Gap of a frustration-free condensate with 4 modes

N bosons with annihilators a, b, c, d have the Hamiltonian H/N, where H = B₁†B₁ + B₂†B₂ + B₃†B₃ + B₄†B₄ + B₅†B₅ + B₆†B₆ and
B₁ = ac − ad
B₂ = 2ac − b²
B₃ = bc − bd
B₄ = c² − cd
B₅ = c² − d²
B₆ = cd − d²
Bound the least nonzero level Δ as N → ∞.

All bounds are rounded outwards (lower ones down, upper ones up). The percentage width comes from the printed bounds.

H is a sum of positive terms hᵢⱼ, one for each pair of particles. On monomials in the creation operators it acts by differentiation, and is an integer matrix. It conserves n(b) + 2n(c) + 2n(d). Two particles: H = [[5,−1,−4], [−1,1,0], [−2,0,2]] on ac,ad,b²; H = [[1,−1], [−1,1]] on bc,bd; H = [[4,−1,−2], [−2,2,−2], [−2,−1,4]] on c²,cd,d²; and H = 0 on any other pair. So a pair term has norm at most 6.829.

Upper bounds. A condensate φ on which every B vanishes has zero energy. Move one boson to an eigenvector of the weighted sum of ∇B∇Bᵀ/|φ|². That state is an eigenstate of H/N up to an error of order 1/√N, so each nonzero eigenvalue x is at least Δ. A search for condensates with low x gave these examples. By amplitudes a:b:c:d,
1:0:0:0 has [[0,0,0,0], [0,0,0,0], [0,0,5,−1], [0,0,−1,1]], x²(x² − 6x + 4) = 0, so Δ ≤ 3 − √5 ≤ 0.763933.
0:0:1:1 has [[2,0,0,0], [0,0,0,0], [0,0,3,−3], [0,0,−3,3]], x²(x − 2)(x − 6) = 0, so Δ ≤ 2.
32:8:1:1 has [[2,−16,64,0], [−16,128,−512,0], [64,−512,2595,−547], [0,0,−547,547]]/545, x²(297025x² − 1783240x + 1262476) = 0, so Δ ≤ 0.8200.
2:2:1:1 has [[2,−4,4,0], [−4,8,−8,0], [4,−8,15,−7], [0,0,−7,7]]/5, x²(25x² − 160x + 196) = 0, so Δ ≤ (16 − 2√15)/5 ≤ 1.651.
1:2:2:2 has [[16,−16,8,0], [−16,16,−8,0], [8,−8,33,−29], [0,0,−29,29]]/13, x²(169x² − 1222x + 1972) = 0, so Δ ≤ (47 − √237)/13 ≤ 2.432.

Lower bounds. H² sums products of pair terms that coincide (≥ 0), share one particle (T) or are disjoint (R ≥ 0). If T + tR ≥ κH for n particles and some fixed t, averaging over the n-subsets of N particles gives T + tR(n − 3)/(N − 3) ≥ κH(N − 2)/(n − 2). For large N the left side is at most H², so Δ ≥ κ/(n − 2). For n = 3, κ is the least generalized eigenvalue away from the zero mode. On the classes of connected states on which H acts:
a²c,a²d,ab²: H = [[10,−2,−4], [−2,2,0], [−4,0,2]], T = [[52,−12,−20], [−12,4,4], [−20,4,8]], κ² − 6κ + 4 = 0, κ = 3 − √5
abc,abd,b³: H = [[6,−2,−12], [−2,2,0], [−2,0,6]], T = [[28,−8,−60], [−8,4,12], [−10,2,24]], κ² − 6κ + 6 = 0, κ = 3 − √3
ac²,acd,ad²,b²c,b²d: H = [[14,−2,−2,−4,0], [−4,8,−4,0,−4], [−2,−2,6,0,0], [−4,0,0,4,−2], [0,−2,0,−2,4]], T = [[134,−30,−18,−44,16], [−60,44,−28,20,−20], [−18,−14,22,8,4], [−44,10,8,20,−12], [16,−10,4,−12,12]], 9κ⁴ − 157κ³ + 750κ² − 850κ − 464 = 0, κ = −0.3959
bc²,bcd,bd²: H = [[6,−2,−2], [−4,4,−4], [−2,−2,6]], T = [[22,−10,−2], [−20,20,−20], [−2,−10,22]], (κ − 3)(κ − 5) = 0, κ = 3
c³,c²d,cd²,d³: H = [[12,−2,−2,0], [−6,8,−4,−6], [−6,−4,8,−6], [0,−2,−2,12]], T = [[102,−24,−18,24], [−72,66,−24,−54], [−54,−24,66,−72], [24,−18,−24,102]], (κ − 6)(κ − 8)(2κ − 21) = 0, κ = 6
That proves nothing.
For n = 4, t = 1, κ is the least generalized eigenvalue away from the zero mode. On the worst classes of connected states on which H acts:
a³c,a³d,a²b²: H = [[15,−3,−4], [−3,3,0], [−6,0,2]], T + R = [[156,−36,−40], [−36,12,8], [−60,12,16]], κ² − 12κ + 16 = 0, κ = 6 − 2√5
a²bc,a²bd,ab³: H = [[11,−3,−12], [−3,3,0], [−4,0,6]], T + R = [[108,−28,−120], [−28,12,24], [−40,8,48]], 3κ² − 36κ + 64 = 0, κ = (18 − 2√33)/3
a²c²,a²cd,a²d²,ab²c,ab²d,b⁴: H = [[24,−3,−2,−4,0,0], [−6,14,−6,0,−4,0], [−2,−3,8,0,0,0], [−8,0,0,9,−3,−24], [0,−4,0,−3,5,0], [0,0,0,−2,0,12]], T + R = [[472,−92,−32,−104,24,96], [−184,168,−88,32,−48,0], [−32,−44,56,8,8,0], [−208,32,16,120,−32,−336], [48,−48,16,−32,32,48], [16,0,0,−28,4,120]], 27κ⁵ − 1298κ⁴ + 21849κ³ − 158136κ² + 467248κ − 425088 = 0, κ = 1.610
abc²,abcd,abd²,b³c,b³d: H = [[16,−3,−2,−12,0], [−6,10,−6,0,−12], [−2,−3,8,0,0], [−4,0,0,9,−3], [0,−2,0,−3,9]], T + R = [[232,−60,−16,−216,72], [−120,112,−72,96,−144], [−16,−36,56,24,24], [−72,16,8,96,−48], [24,−24,8,−48,72]], 19κ⁴ − 651κ³ + 7344κ² − 31792κ + 41984 = 0, κ = 2.344
ac³,ac²d,acd²,ad³,b²c²,b²cd,b²d²: H = [[27,−3,−2,0,−4,0,0], [−9,19,−6,−6,0,−4,0], [−6,−6,15,−9,0,0,−4], [0,−2,−3,15,0,0,0], [−6,0,0,0,10,−3,−2], [0,−4,0,0,−6,8,−6], [0,0,−2,0,−2,−3,10]], T + R = [[624,−112,−52,36,−120,24,16], [−336,344,−140,−108,56,−80,48], [−156,−140,232,−192,32,32,−72], [36,−36,−64,192,0,8,8], [−180,28,16,0,104,−40,−8], [72,−80,32,24,−80,88,−80], [24,24,−36,12,−8,−40,88]], κ = 1.379
So Δ ≥ 0.689.

Lower bounds on Δ as n grows. Knabe's version uses only the n-particle gap ε and the pair term's norm, and the other columns are κ/(n − 2):
n | largest matrix | gap ε of H ≥ | Knabe (ε − 6.829)/(n − 2) | t = 0 | t = 1 | t = 100 | seconds
3 | 5 | 2 | none | fails (≈ −0.40) | fails (≈ −0.40) | fails (≈ −0.40) | 0.02
4 | 7 | 2.788 | none | 0.521 | 0.689 | 0.763931 | 0.07
5 | 9 | 3.566 | none | 0.763931 | 0.763931 | 0.763931 | 0.08
7 | 15 | 5.107 | none | 0.763931 | 0.763931 | 0.763931 | 0.1
10 | 26 | 7.408 | 0.0723 | 0.763931 | 0.763931 | 0.763931 | 0.2
15 | 51 | 11.23 | 0.338 | 0.763931 | 0.763931 | 0.763931 | 0.4
25 | 126 | 18.87 | 0.523 | 0.763931 | 0.763931 | 0.763931 | 2

So 0.763931 ≤ Δ ≤ 0.763933, a width of under 0.001% of the upper bound. A worst state (uncertified) at n = 25, t = 100 has mean composition 96:<1:<1:4%, against 100:0:0:0% for the best condensate above.